Ground-state phase diagram of the hard-core lattice gas on the star lattice

The infinite star lattice has sites (0,−5), (−5,0), (5,0), (3,1), (1,3), (0,5), repeated with periods (4,4) and (−4,8), with metric R² = x² + xy + y². Each site has an occupation n = 0 or 1, and H = Σ V nᵢnⱼ − Σ μ nᵢ, counting each pair once, with couplings labelled by symmetry class. No two particles may form a pair of class 1.

class | R² | example | pairs per site
1 | 3 | (5,0) to (3,1) | 1
2 | 4 | (3,1) to (1,3) | 1/2
3 | 13 | (5,0) to (1,3) | 2
5 | 27 | (7,0) to (1,3) | 1

Bound the ground-state energy per site, E₀, for all real V₂, V₃, V₅ and μ.

With spatial averages θ = ⟨n⟩ and P = ⟨nᵢnⱼ⟩, the energy per site is E = −μθ + (1/2)V₂P₂ + 2V₃P₃ + V₅P₅. An inequality that holds in every state of a small cluster can be averaged over all the cluster's symmetry images. That makes it a linear constraint on these moments in any configuration, periodic or not. Below, a, b, c, … are the values on a cluster's sites, in order, and brackets give the classes of their pairs.

On the triangle a (7,0), b (3,1), c (1,3) [bc in class 2; ab in 3; ac in 5], the integer N = a+b−c has ⟨N⟩ = θ and ⟨N²⟩ = 3θ − 2P₂ + 2P₃ − 2P₅, so N(N−1) ≥ 0 gives L₁ = θ − P₂ + P₃ − P₅ ≥ 0.
On the sites of L₁, (b+c−a)(b+c−a−1) ≥ 0 gives L₂ = θ + P₂ − P₃ − P₅ ≥ 0.
On the 4-site cluster a (4,−1), b (5,0), c (3,1), d (1,3) [ab, ac, bc excluded; cd in 2; ad, bd in 3], N = a+b+c−d has ⟨N⟩ = 2θ and ⟨N²⟩ = 4θ − 2P₂ − 4P₃, so N(N−1) ≥ 0 gives L₃ = θ − P₂ − 2P₃ ≥ 0.
On the sites of L₃, N = a+b+c+d has ⟨N⟩ = 4θ and ⟨N²⟩ = 4θ + 2P₂ + 4P₃, so (N−1)(N−2) ≥ 0 gives L₄ = 1 − 4θ + P₂ + 2P₃ ≥ 0.
On a (4,−1), b (5,0), c (7,0), d (3,1), e (1,3) [ab, ad, bd excluded; bc, de in 2; ac, ae, be, cd in 3; ce in 5], N = a+b+c+d+e has ⟨N⟩ = 5θ and ⟨N²⟩ = 5θ + 4P₂ + 8P₃ + 2P₅, so (N−1)(N−2) ≥ 0 gives L₅ = 1 − 5θ + 2P₂ + 4P₃ + P₅ ≥ 0.
On a (4,−3), b (4,−1), c (5,0), d (7,0), e (3,1), f (1,3) [bc, be, ce excluded; ab, cd, ef in 2; ac, ae, bd, bf, cf, de in 3; ad, af, df in 5], N = a+b+c+d+e+f has ⟨N⟩ = 6θ and ⟨N²⟩ = 6θ + 6P₂ + 12P₃ + 6P₅, so (N−1)(N−2) ≥ 0 gives L₆ = 1 − 6θ + 3P₂ + 6P₃ + 3P₅ ≥ 0.

These, with the obvious P₂ ≥ 0, P₃ ≥ 0 and P₅ ≥ 0, enclose a polytope with 8 vertices. As E is linear, its least value at a vertex bounds E₀ from below.

vertex | k with Lₖ = 0 | θ | P₂ | P₃ | P₅ | E
I | 1, 3, 4, 5, 6 | 1/3 | 1/3 | 0 | 0 | (V₂ − 2μ)/6
II | 3, 4, 5, 6 | 1/3 | 0 | 1/6 | 0 | (V₃ − μ)/3
III | 6 | 1/6 | 0 | 0 | 0 | −μ/6
IV | 1, 2, 3 | 0 | 0 | 0 | 0 | 0
V | 2, 3, 4 | 1/3 | 0 | 1/6 | 1/6 | (2V₃ + V₅ − 2μ)/6
VI | 1, 2, 3, 4 | 1/3 | 1/9 | 1/9 | 1/3 | (V₂ + 4V₃ + 6V₅ − 6μ)/18
VII | 5, 6 | 2/9 | 0 | 0 | 1/9 | (V₅ − 2μ)/9
VIII | 1, 2, 4, 5 | 1/4 | 0 | 0 | 1/4 | (V₅ − μ)/4

Periodic structures realize these:
I: particles only where x + y ≡ 0 mod 2 (6-site cell).
II: particles only where y ≡ 1 mod 4 (6-site cell).
III: particles only where x + 2y ≡ 4 mod 6 (6-site cell).
IV: the empty lattice.
V: particles only where 5x + y ≡ 1, 4, 8, 17 mod 24 (12-site cell).
VI: particles only where y ≡ 0 mod 3 (18-site cell).
VII: particles only where y ≡ 1 mod 6 (18-site cell).
VIII: particles only at (−1,−3), (4,−3), (7,0), (−4,3), (1,3), (1,8), with periods (8,8), (−8,16) (24-site cell).

As all 8 are realized, the bound is always exact. A realized vertex is a ground state wherever no adjacent vertex (in brackets) is lower, for example:
VI: V₂ ≥ 2V₃ + 3V₅ (I), 6μ ≥ V₂ + 4V₃ + 6V₅ (IV), 2V₃ ≥ V₂ + 3V₅ (V), 3μ ≥ 2V₂ + 8V₃ + 3V₅ (VIII).
VII: 3V₂ ≥ 2V₅ + 2μ (I), 3V₃ ≥ V₅ + μ (II), μ ≥ 2V₅ (III), 5V₅ ≥ μ (VIII).
VIII: 2V₂ ≥ 3V₅ + μ (I), 4V₃ ≥ 3V₅ + μ (II), μ ≥ V₅ (IV), 4V₃ ≥ V₅ + μ (V), 2V₂ + 8V₃ + 3V₅ ≥ 3μ (VI), μ ≥ 5V₅ (VII).

The last table starts from the box in which each moment has its own range, and admits the Lₖ by cluster size. It counts the region's vertices and those that a structure realizes. The searches whose results were kept took 0.01 s, with candidate clusters and inequalities already listed.

inequalities | vertices | realized | relative volume
none | 16 | 1 | 3010
up to 3 sites | 8 | 1 | 753
up to 4 sites | 7 | 6 | 1.11
up to 5 sites | 7 | 6 | 1.03
up to 6 sites | 8 | 8 | 1.00